Bounds on CHeH⁷⁺ (line with spacings R and 3R/2, R = 0.8 bohr) carried over from other molecules

Two electrons move in the continuum around fixed nuclei: H, He and C lie on a line in that order, with spacings R and 3R/2, where R = 0.8. In atomic units Ĥ = h₁ + h₂ + 1/r₁₂, with h = −∇²/2 − 1/r_H − 2/r_He − 6/r_C. Energies omit the nuclear repulsion, 2/0.8 + 12/1.2 + 6/2 = 15.5. The point group is C∞v, of whose rotations about the z axis only multiples of 45° are used to sort the states. How well do certified results for other charges and sizes bound the energy E of its lowest singlet and triplet, with no new integral?

Bounds are rounded outwards (lower ones down, upper ones up), with L/κ and its weighted sum rounded down and the cost of missing charge up. Percentages come from the printed numbers.

Let another molecule have the certified lower bound L, and fit on some of these centres when enlarged κ times. Scaling gives κT − ΣZ/r + 1/r₁₂ ≥ L/κ with its charges Z, where T is the kinetic energy. From a library of solved molecules of comparable charge and size, a linear program picks some, with weights w that use no more repulsion than Ĥ has (Σw ≤ 1), and leave a share t = 1 − Σwκ ≥ 0 of T. If charges totalling z are missing once w is rounded down, they and tT are bounded like a hydrogenic atom, which costs z²/t for singlets and 5z²/(8t) for triplets. Then E is at least Σ wL/κ less that cost. Each row names a molecule, its charges and the centres that it is put on, and κ is the first two centres' distance here over that in the molecule (rounded up if irrational). The linear program is run with molecules of up to two and then three centres, and a run is left out if it closes under a tenth of the remaining gap to the direct upper bound below.

singlets of diatomics | L | κ | Z at H | Z at He | Z at C | L/κ | w
BLi⁶⁺ (5, 3) on C, He | −26.053 | 1.2/1.5 = 0.8 | 0 | 3 | 5 | −32.567 | 2/21
BLi⁶⁺ (5, 3) on C, H | −24.434 | 2/2.5 = 0.8 | 3 | 0 | 5 | −30.543 | 4/21
CH⁵⁺ (6, 1) on C, H | −33.407 | 2/2 = 1 | 1 | 0 | 6 | −33.407 | 3/7
NC¹¹⁺ (7, 6) on C, He | −56.939 | 1.2/1 = 1.2 | 0 | 6 | 7 | −47.450 | 2/7
weighted sum |  | 1 | 1 | 2 | 6 | −36.7938 | 1

No charge is missing, so E ≥ −36.7938. From above, the library's best singlet trial function for this shape, that of BeH₂⁴⁺ (1, 1, 4) on H, He, C, with κ = 0.64, has T ≤ 13.642, 1/r₁₂ ≤ 2.189 and Σ1/r ≥ 0.642 at H, 1.073 at He and 7.370 at C, so E ≤ 13.642/0.64² + (2.189 − 0.642 − 2·1.073 − 6·7.370)/0.64 ≤ −36.724.

triplets of diatomics | L | κ | Z at H | Z at He | Z at C | L/κ | w
NeB¹³⁺ (10, 5) on C, H | −76.907 | 2/1 = 2 | 5 | 0 | 10 | −38.454 | 1/28
BHe⁵⁺ (5, 2) on C, H | −17.010 | 2/2.5 = 0.8 | 2 | 0 | 5 | −21.263 | 1/7
BLi⁶⁺ (5, 3) on C, He | −21.731 | 1.2/1.5 = 0.8 | 0 | 3 | 5 | −27.164 | 17/28
OB¹¹⁺ (8, 5) on C, He | −56.676 | 1.2/1 = 1.2 | 0 | 5 | 8 | −47.230 | 1/28
FLi¹⁰⁺ (9, 3) on C, H | −55.059 | 2/1.25 = 1.6 | 3 | 0 | 9 | −34.412 | 5/28
weighted sum |  | 1 | 1 | 2 | 6 | −28.7352 | 1

No charge is missing, so E ≥ −28.7352.

triplets of up to three centres | L | κ | Z at H | Z at He | Z at C | L/κ | w
BHeH⁶⁺ (1, 2, 5) on H, He, C | −19.874 | 0.8/1 = 0.8 | 1 | 2 | 5 | −24.843 | 0.951
BHe₂⁷⁺ (2, 2, 5) on H, He, C | −22.799 | 0.8/0.8 = 1 | 2 | 2 | 5 | −22.799 | 0.024
BHe⁵⁺ (5, 2) on C, He | −19.284 | 1.2/1.25 = 0.96 | 0 | 2 | 5 | −20.088 | 0.024
weighted sum |  | 0.80784 | 0.999 | 1.998 | 4.995 | −24.6550 | 0.999

With z = 0.001 + 0.002 + 1.005 and t = 0.19216, E ≥ −24.6550 − 3.3048 = −27.9598. From above, the library's best triplet trial function for this shape, that of BeH₂⁴⁺ (1, 1, 4) on H, He, C, with κ = 0.64, has T ≤ 9.177, 1/r₁₂ ≤ 0.583 and Σ1/r ≥ 1.061 at H, 1.811 at He and 4.624 at C, so E ≤ 9.177/0.64² + (0.583 − 1.061 − 2·1.811 − 6·4.624)/0.64 ≤ −27.351.

Solving this system directly shows the losses. In brackets is each bound's distance from the direct upper bound, relative to the ionization energy (the ion's ground energy, from a separate trial function, less this level's upper bound: −20.172 + 36.753 = 16.581 for ¹Σ⁺, −20.172 + 27.487 = 7.315 for ³Σ⁺):

spin | direct enclosure | direct, without electron repulsion | carried lower bounds | carried upper bound
singlet | [−36.7534190, −36.7534033] | −40.370 (22%) | −36.7938 (0.24%) | −36.724 (0.18%)
triplet | [−27.487889, −27.487506] | −28.516 (14%) | −28.7352 (17%), −27.9598 (6.5%) | −27.351 (1.9%)

The carried bounds alone put the triplet at least 8.7642 above the singlet.